Certifying the spin gap of the dication of 1,3,5-trivinylbenzene in the Pariser–Parr–Pople model

The neutral parent is C₁₂H₁₂, with the SMILES C=Cc1cc(C=C)cc(C=C)c1. Its 12 carbons, numbered in that order, have one π orbital each, and the 12 bonds are 1–2–…–7, 8–9–10–11, 3–12, 5–8 and 9–12. The Hamiltonian is H = −Σ tᵢⱼhᵢⱼ + U Σ nᵢ↑nᵢ↓ + Σ Vᵢⱼ(nᵢ − 1)(nⱼ − 1), where hᵢⱼ = Σσ (c†ᵢσ cⱼσ + h.c.) hops along a bond. The hopping tᵢⱼ is 2.6 eV on 1–2, 6–7 and 10–11, 2.2 eV on 2–3, 5–6 and 9–10, and 2.4 eV on the other bonds, with U = 11.26 eV. The geometry is idealized as flat, with bonds of 1.4 Å, regular rings, radial bonds from the rings and 120° angles in the chains; 1–2–3–4, 8–5–6–7 and 12–9–10–11 are trans. The last sum has each pair of atoms once. At r Å apart, Vᵢⱼ is Ohno's form U/√(1 + (Ur/14.4)²) rounded to 0.01 eV, which at the shortest distances gives 7.59 eV at 1.40 Å, 5.25 eV at 2.425 Å and 4.68 eV at 2.80 Å.

For 10 π electrons in this finite lattice model, E(S) is the lowest energy with total spin S. Which spin lies lowest, and by how much?

Bounds are rounded outwards (lower ones down, upper ones up). Gaps and ratios come from the rounded numbers.

The Hückel levels are ±5.416, ±3.836 (twice), ±2.304 and ±1.627 (twice) eV, so 10 free electrons leave an open shell, with two in the two orbitals at −1.627 eV. The table has the first four of the six possible spins.

S | multiplets | free electrons | E(S) ≤ (Lanczos vector)
0 | 169,884 | −34.04 | −24.537
1 | 283,140 | −34.04 | −24.778
2 | 141,570 | −30.11 | −22.093
3 | 30,030 | −24.64 | −17.529

The trial states suggest Δ = E(0) − E(1) ≈ 0.241 eV, but a positive lower bound on Δ needs a lower bound on E(0) above −24.778 eV. We minimize ⟨H⟩ over moments for which ⟨A†B⟩ is a positive semidefinite matrix, and verify the dual solution in interval arithmetic. The sector enters as ⟨A†Z⟩ = 0 for Z = Σnᵢ − 10 and the total Sᶻ − S and S⁺, which annihilate a multiplet's top state. Moments are averaged over the three permutations of the atoms that preserve H. Rung 0 draws A and B from 1, cᵢσ, nᵢ, nᵢ↑nᵢ↓, cᵢ↑cᵢ↓ and the spins Sᵢ, and each later rung adds a family, all together with adjoints, spin-rotated images and i ↔ j.

rung | added | moments | seconds | E(0) ≥ | E(1) ≥ | Δ ≥ | Δ ≤
0 | – | 162 and 298 | 0.4 | −33.339 | −33.339 | −8.561 | 8.802
1 | nᵢ↓cᵢ↑ on the 12 atoms | 228 and 430 | 0.6 | −31.154 | −30.532 | −6.376 | 5.995
2 | c†ᵢσ cⱼσ′ and cᵢσ cⱼσ′ on the 12 bonds | 505 and 1176 | 4.7 | −27.533 | −26.775 | −2.755 | 2.238
3 | Sᶻᵢcⱼ↑ + S⁻ᵢcⱼ↓ on the 12 bonds | 733 and 1632 | 9.0 | −26.930 | −26.388 | −2.152 | 1.851
4 | nᵢcⱼ↑ on the 12 bonds | 1102 and 2380 | 21 | −26.276 | −25.866 | −1.498 | 1.329
5 | c†ⱼ↓cᵢ↑cᵢ↓ on the 12 bonds | 1607 and 3390 | 44 | −26.079 | −25.726 | −1.301 | 1.189

No rung proves Δ > 0: the last leaves 1.542 eV between the bounds on E(0), which is 6.4 times the expected gap. The differences of each rung's two lower bounds, −0.622, −0.758, −0.542, −0.410 and −0.353 eV from rung 1 on, are only estimates, and rungs 1, 2, 3, 4 and 5 have the sign opposite to the trial states'.

Fixing Sᶻ = 0 alone could never prove this order, since the triplet has such a component too. At rung 3 the bound with no condition on the spin is −26.933 eV, against −26.930 eV for S = 0.

Some uncertified moments at rung 5, beside the symmetry-averaged trial states', are:

moment | S = 0, optimum | S = 0, trial | S = 1, optimum | S = 1, trial
⟨Sᶻ₁⟩ | 0.000 | 0.000 | 0.122 | 0.125
⟨Sᶻ₂⟩ | 0.000 | 0.000 | 0.062 | 0.060
⟨Sᶻ₃⟩ | 0.000 | 0.000 | 0.010 | 0.003
⟨Sᶻ₄⟩ | 0.000 | 0.000 | 0.139 | 0.145
⟨h₁₂⟩ | 1.426 | 1.399 | 1.398 | 1.422
⟨h₂₃⟩ | 0.969 | 0.913 | 0.965 | 0.944
⟨h₃₄⟩ | 1.058 | 1.078 | 1.052 | 1.061
⟨h₃,₁₂⟩ | 1.075 | 1.082 | 1.073 | 1.066
electrons per orbital at −3.836 | 1.954 | 1.933 | 1.948 | 1.940
electrons per orbital at −2.304 | 1.887 | 1.782 | 1.786 | 1.883
electrons per orbital at −1.627 | 1.013 | 1.062 | 1.038 | 1.005
electrons per orbital at 1.627 | 0.052 | 0.074 | 0.086 | 0.075